Bounds without integrals for a well with exponential walls

(a) A particle on the line has H = −d²/dx² + V with V = (1/4)e^(−4x) + (1/4)e^(2x) (ħ²/2m = 1). E₀ is its lowest energy. Enclose E₀ between the extremes of local energies.
(b) As in (a), with V = e^(−4x) + (1/4)e^(2x).
(c) As in (a), with V = 2e^(−4x) + (1/4)e^(2x).

Bounds are rounded outwards (lower ones down, upper ones up). Gaps and percentages come from the rounded numbers as printed.

(a) Put y = e^(−x) > 0, so that y′ = −y and V = y⁴/4 + 1/(4y²).

The positive function φ = exp(−∫W dx) has the local energy U = Hφ/φ = V + W′ − W². Barta's inequality gives E₀ ≥ inf U. If φ has finite energy, its energy is an average of U, so E₀ ≤ sup U too.

With W = by + a, U = y⁴/4 − b²y² − (2ab + b)y − a² + 1/(4y²), and inf U is largest near a = 1.32 and b = −1.88. For W = 5/4 − 7y/4,
  W′ = 7y/4 and W² = 49y²/16 − 35y/8 + 25/16
  U = y⁴/4 − 49y²/16 + 49y/8 − 25/16 + 1/(4y²)
  y²(U − 27/16) = y⁶/4 − 49y⁴/16 + 49y³/8 − 13y²/4 + 1/4 = (y − 1/2)²[y(y − 5/3)²(y/4 + 13/12) + y²/24 + 77y/432 + 87/256] + (81/256)(y − 13/18)² ≥ 0
so E₀ ≥ 27/16 > 1.68.

With W = ky² + by + a/y, U = (1/4 − k²)y⁴ − 2bky³ − (b² + 2k)y² − (2ak + b)y − 2ab + a/y + (1/4 − a²)/y², and inf U is largest near a = 0.500, b = −0.659 and k = −0.369. For W = −y²/3 − 7y/10 + 1/(2y),
  W′ = 2y²/3 + 7y/10 + 1/(2y) and W² = y⁴/9 + 7y³/15 + 49y²/100 − y/3 − 7/10 + 1/(4y²)
  U = 5y⁴/36 − 7y³/15 + 53y²/300 + 31y/30 + 7/10 + 1/(2y)
  y(U − 371/180) = 5y⁵/36 − 7y⁴/15 + 53y³/300 + 31y²/30 − 49y/36 + 1/2 = (y − 1)²[(y − 3/2)²(5y/36 + 187/864) + (49/4320)(y − 15/14)²] + 19y³/900 ≥ 0
so E₀ ≥ 371/180 > 2.06.

The same form can make sup U small instead. For W = −y²/2 − 11y/16 + 9/(16y),
  W′ = y² + 11y/16 + 9/(16y) and W² = y⁴/4 + 11y³/16 + 121y²/256 − 9y/16 − 99/128 + 81/(256y²)
  U = −11y³/16 + 135y²/256 + 5y/4 + 99/128 + 9/(16y) − 17/(256y²)
  y²(19/8 − U) = 11y⁵/16 − 135y⁴/256 − 5y³/4 + 205y²/128 − 9y/16 + 17/256 = (y − 1/4)²[(y − 1)²(11y/16 + 273/1408) + (2809/2816)(y − 179/212)²] + (1/64)(y − 3/4)² + 69/65536 ≥ 0
so E₀ ≤ 19/8 < 2.38. Here W runs from −∞ to ∞, so φ decays at both ends.

So 2.06 ≤ E₀ ≤ 2.38, a gap of 18% of the zero-point energy (1.74). Numerically (uncertified) E₀ ≈ 2.213. On the same scale the lower bounds 1.68 and 2.06 miss it by 31% and 8.8%, and the upper by 9.6%.

(b) Put y = e^(−x) > 0, so that y′ = −y and V = y⁴ + 1/(4y²).

With W = by + a, U = y⁴ − b²y² − (2ab + b)y − a² + 1/(4y²), and inf U is largest near a = 1.67 and b = −2.88. For W = 13/8 − 11y/4,
  W′ = 11y/4 and W² = 121y²/16 − 143y/16 + 169/64
  U = y⁴ − 121y²/16 + 187y/16 − 169/64 + 1/(4y²)
  y²(U − 37/16) = y⁶ − 121y⁴/16 + 187y³/16 − 317y²/64 + 1/4 = (y − 1/2)²[(y − 5/4)²(y² + 7y/2 + 3/8) + 3y/32 + 3/128] + (49/64)(y − 5/14)² ≥ 0
so E₀ ≥ 37/16 > 2.31.

With W = ky² + by + a/y, U = (1 − k²)y⁴ − 2bky³ − (b² + 2k)y² − (2ak + b)y − 2ab + a/y + (1/4 − a²)/y², and inf U is largest near a = 0.500, b = −0.918 and k = −0.755. For W = −3y²/4 − 9y/10 + 1/(2y),
  W′ = 3y²/2 + 9y/10 + 1/(2y) and W² = 9y⁴/16 + 27y³/20 + 81y²/100 − 3y/4 − 9/10 + 1/(4y²)
  U = 7y⁴/16 − 27y³/20 + 69y²/100 + 33y/20 + 9/10 + 1/(2y)
  y(U − 41/15) = 7y⁵/16 − 27y⁴/20 + 69y³/100 + 33y²/20 − 11y/6 + 1/2 = (y − 3/5)²[(y − 3/2)²(7y/16 + 39/80) + 131y/8640 + 841/2880] + 59y³/10800 + 23y²/9000 ≥ 0
so E₀ ≥ 41/15 > 2.73.

The same form can make sup U small instead. For W = −y² − 9y/10 + 11/(20y),
  W′ = 2y² + 9y/10 + 11/(20y) and W² = y⁴ + 9y³/5 + 81y²/100 − 11y/10 − 99/100 + 121/(400y²)
  U = −9y³/5 + 119y²/100 + 2y + 99/100 + 11/(20y) − 21/(400y²)
  y²(61/20 − U) = 9y⁵/5 − 119y⁴/100 − 2y³ + 103y²/50 − 11y/20 + 21/400 = (y − 3/4)²[(y − 1/4)²(9y/5 + 4879/4000) + (4761/4000)(y − 29/276)²] + 29y/6400 + 57/25600 ≥ 0
so E₀ ≤ 61/20 = 3.05. Here W runs from −∞ to ∞, so φ decays at both ends.

So 2.73 ≤ E₀ ≤ 3.05, a gap of 15% of the zero-point energy (2.11). Numerically (uncertified) E₀ ≈ 2.859. On the same scale the lower bounds 2.31 and 2.73 miss it by 26% and 6.1%, and the upper by 9.1%.

(c) Put y = e^(−x) > 0, so that y′ = −y and V = 2y⁴ + 1/(4y²).

With W = by + a, U = 2y⁴ − b²y² − (2ab + b)y − a² + 1/(4y²), and inf U is largest near a = 1.87 and b = −3.56. For W = 15/8 − 7y/2,
  W′ = 7y/2 and W² = 49y²/4 − 105y/8 + 225/64
  U = 2y⁴ − 49y²/4 + 133y/8 − 225/64 + 1/(4y²)
  y²(U − 69/25) = 2y⁶ − 49y⁴/4 + 133y³/8 − 10041y²/1600 + 1/4 = (y − 5/12)²[(y − 6/5)²(2y² + 97y/15 + 1) + 939y²/2500] + 841y⁴/15000 + 1979y³/54000 ≥ 0
so E₀ ≥ 69/25 = 2.76.

With W = ky² + by + a/y, U = (2 − k²)y⁴ − 2bky³ − (b² + 2k)y² − (2ak + b)y − 2ab + a/y + (1/4 − a²)/y², and inf U is largest near a = 0.500, b = −1.09 and k = −1.08. For W = −11y²/10 − 21y/20 + 1/(2y),
  W′ = 11y²/5 + 21y/20 + 1/(2y) and W² = 121y⁴/100 + 231y³/100 + 441y²/400 − 11y/10 − 21/20 + 1/(4y²)
  U = 79y⁴/100 − 231y³/100 + 439y²/400 + 43y/20 + 21/20 + 1/(2y)
  y(U − 63/20) = 79y⁵/100 − 231y⁴/100 + 439y³/400 + 43y²/20 − 21y/10 + 1/2 = (y − 1/2)²[(y − 3/2)²(79y/100 + 493/600) + 17y²/600 + 27y/400] + (49/800)(y − 11/14)² ≥ 0
so E₀ ≥ 63/20 = 3.15.

The same form can make sup U small instead. For W = −71y²/50 − 21y/20 + 27/(50y),
  W′ = 71y²/25 + 21y/20 + 27/(50y) and W² = 5041y⁴/2500 + 1491y³/500 + 441y²/400 − 1917y/1250 − 567/500 + 729/(2500y²)
  U = −41y⁴/2500 − 1491y³/500 + 139y²/80 + 6459y/2500 + 567/500 + 27/(50y) − 26/(625y²)
  y²(87/25 − U) = 41y⁶/2500 + 1491y⁵/500 − 139y⁴/80 − 6459y³/2500 + 1173y²/500 − 27y/50 + 26/625 = (y − 2/3)²[(y − 1/6)²(41y²/2500 + 2257y/750 + 36709/11250) + 4717y/67500 + 1199/405000] + 793y³/27000 + 37y²/16875 ≥ 0
so E₀ ≤ 87/25 = 3.48. Here W runs from −∞ to ∞, so φ decays at both ends.

So 3.15 ≤ E₀ ≤ 3.48, a gap of 14% of the zero-point energy (2.33). Numerically (uncertified) E₀ ≈ 3.271. On the same scale the lower bounds 2.76 and 3.15 miss it by 22% and 5.2%, and the upper by 9.0%.